Replacing the long-range repulsion in an acyclic C₁₁H₁₃ radical by a short-range lower bound

The molecule is C₁₁H₁₃, with the SMILES [CH2]C=C(C=C)C=CC=CC=C. Its 11 carbons, numbered in that order, have one π orbital each, and the 10 bonds are 1–2–3–4–5, 6–7–8–9–10–11 and 3–6. The Hamiltonian is H = −t Σ hᵢⱼ + U Σ nᵢ↑nᵢ↓ + Σ Vᵢⱼ(nᵢ − 1)(nⱼ − 1), where hᵢⱼ = Σσ (c†ᵢσ cⱼσ + h.c.) hops along a bond. Here t = 2.4 eV and U = 11.13 eV. The geometry is idealized as flat, with bonds of 1.4 Å and 120° angles; 1–2–3–4, 6–3–4–5, 2–3–6–7, 3–6–7–8, 6–7–8–9, 7–8–9–10 and 8–9–10–11 are trans. The last sum has each pair of atoms once. At r Å apart, Vᵢⱼ is the Mataga–Nishimoto form U/(1 + Ur/14.4) rounded to 0.01 eV, which at the shortest distances gives 5.35 eV at 1.40 Å, 3.87 eV at 2.425 Å and 3.52 eV at 2.80 Å.

E₀ is the lowest energy of this finite Pariser–Parr–Pople model with 11 π electrons. How much of the repulsion can a short-range model keep, while staying below it as an operator?

Bounds are rounded outwards (lower ones down, upper ones up), and the uniform repulsion W is rounded down. Errors come from the printed numbers.

Up to one-body terms the repulsion is ½Σᵢⱼ Vᵢⱼnᵢnⱼ, with Vᵢᵢ = U. Some of its rows are:
atom 1: 11.13, 5.35, 3.87, 2.88, 2.62, 3.52, 2.62, 2.27, 1.87, 1.65, 1.43
atom 2: 5.35, 11.13, 5.35, 3.87, 3.52, 3.87, 2.88, 2.34, 1.95, 1.68, 1.47
atom 3: 3.87, 5.35, 11.13, 5.35, 3.87, 5.35, 3.87, 2.88, 2.34, 1.95, 1.68
atom 4: 2.88, 3.87, 5.35, 11.13, 5.35, 3.87, 3.52, 2.62, 2.27, 1.87, 1.65
atom 5: 2.62, 3.52, 3.87, 5.35, 11.13, 2.88, 2.62, 2.09, 1.87, 1.58, 1.43
atom 6: 3.52, 3.87, 5.35, 3.87, 2.88, 11.13, 5.35, 3.87, 2.88, 2.34, 1.95

Put xᵢ = nᵢ − 1, so that Σxᵢ = 0; all eigenvalues below are on such neutral vectors. If V − W is positive semidefinite on them, dropping ½x·(V − W)x can only lower the energy. This is Onsager's argument, and it leaves the repulsion W and a one-body potential. The simpler model's ground state, tried in the full H, also gives an upper bound. A uniform on-site W can be as large as V's least eigenvalue, 4.633 eV, whose charge pattern is (0.18, −0.38, 0.64, −0.39, 0.17, −0.40, 0.26, −0.10, 0.03, 0.002, −0.003). With W = 4.63 eV, the dropped term's mean in H's numerical ground state is spread over V's eigenvectors as follows.

eigenvalue v | ⟨x²⟩ along it | ½(v − 4.63)⟨x²⟩
4.633 | 0.5282 | 0.001
5.010 | 0.5020 | 0.095
5.245 | 0.4387 | 0.135
5.578 | 0.4566 | 0.216
5.778 | 0.4037 | 0.232
6.643 | 0.3189 | 0.321
7.813 | 0.1927 | 0.307
10.191 | 0.0733 | 0.204
10.995 | 0.1017 | 0.324
17.884 | 0.0327 | 0.217

A small semidefinite program then chooses, for each of three ranges, a W that is positive semidefinite on neutral vectors and makes that mean nearly least, and V − W ⪰ 0 is checked exactly after rounding. The table has each entry where some W isn't 0.

atom or pair | V | W on-site | W up to one bond | W up to two bonds
1 | 11.13 | 6.64 | 7.52 | 7.51
2 | 11.13 | 3.86 | 6.33 | 6.51
3 | 11.13 | 4.40 | 5.70 | 7.09
4 | 11.13 | 4.03 | 6.59 | 6.83
5 | 11.13 | 6.70 | 7.57 | 7.61
6 | 11.13 | 4.59 | 5.74 | 6.60
7 | 11.13 | 4.86 | 5.94 | 6.47
8 | 11.13 | 4.82 | 5.98 | 7.01
9 | 11.13 | 5.32 | 5.48 | 7.52
10 | 11.13 | 4.39 | 6.35 | 7.94
11 | 11.13 | 6.57 | 7.72 | 8.62
1–2 | 5.35 | 0 | 1.32 | 1.41
2–3 | 5.35 | 0 | 0.59 | 1.35
3–4 | 5.35 | 0 | 0.67 | 1.57
3–6 | 5.35 | 0 | 0.62 | 1.26
4–5 | 5.35 | 0 | 1.53 | 1.61
6–7 | 5.35 | 0 | 0.55 | 1.14
7–8 | 5.35 | 0 | 0.73 | 1.37
8–9 | 5.35 | 0 | 0.51 | 1.59
9–10 | 5.35 | 0 | 0.45 | 2.07
10–11 | 5.35 | 0 | 1.48 | 2.59
1–3 | 3.87 | 0 | 0 | 0.39
2–4 | 3.87 | 0 | 0 | 0.16
2–6 | 3.87 | 0 | 0 | 0.07
3–5 | 3.87 | 0 | 0 | 0.64
3–7 | 3.87 | 0 | 0 | 0.25
4–6 | 3.87 | 0 | 0 | 0.26
6–8 | 3.87 | 0 | 0 | 0.39
7–9 | 3.87 | 0 | 0 | 0.41
8–10 | 3.87 | 0 | 0 | 0.49
9–11 | 3.87 | 0 | 0 | 1.06

Each interacting model's energy is certified by Barta's inequality in Lieb's cone of spin-reflection-positive states, in about 3.2 s. The best determinant found gives −16.425 eV, which is 2.242 eV above the last row's upper bound. Errors are measured from that bound, as shares of this correlation energy.

W | largest eigenvalue of V − W | dropped term's mean in H's state | Σ⟨nᵢ↑nᵢ↓⟩ in the simpler model | E₀ ≥ | E₀ ≤ | lower bound's error
none (Hartree) | 17.88 | 9.108 | 2.71 | −31.506 | −14.689 | 573%
uniform on-site | 13.25 | 2.052 | 1.81 | −21.027 | −18.270 | 105%
on-site | 12.84 | 1.491 | 1.72 | −20.376 | −18.388 | 76%
up to one bond | 9.97 | 0.714 | 1.63 | −19.444 | −18.590 | 35%
up to two bonds | 6.76 | 0.418 | 1.58 | −19.108 | −18.642 | 20%
all of V | 0.00 | 0.000 | 1.52 | −18.668 | −18.667 | –

Cutting V off in the fluctuations x, while keeping the one-body potential, isn't safe. Taking U alone or U and the bonds' Vᵢⱼ as W leaves least eigenvalues of −6.50 and −7.41 eV in V − W, and gives energies of about −12.693 and −18.688 eV, the first of which is above E₀.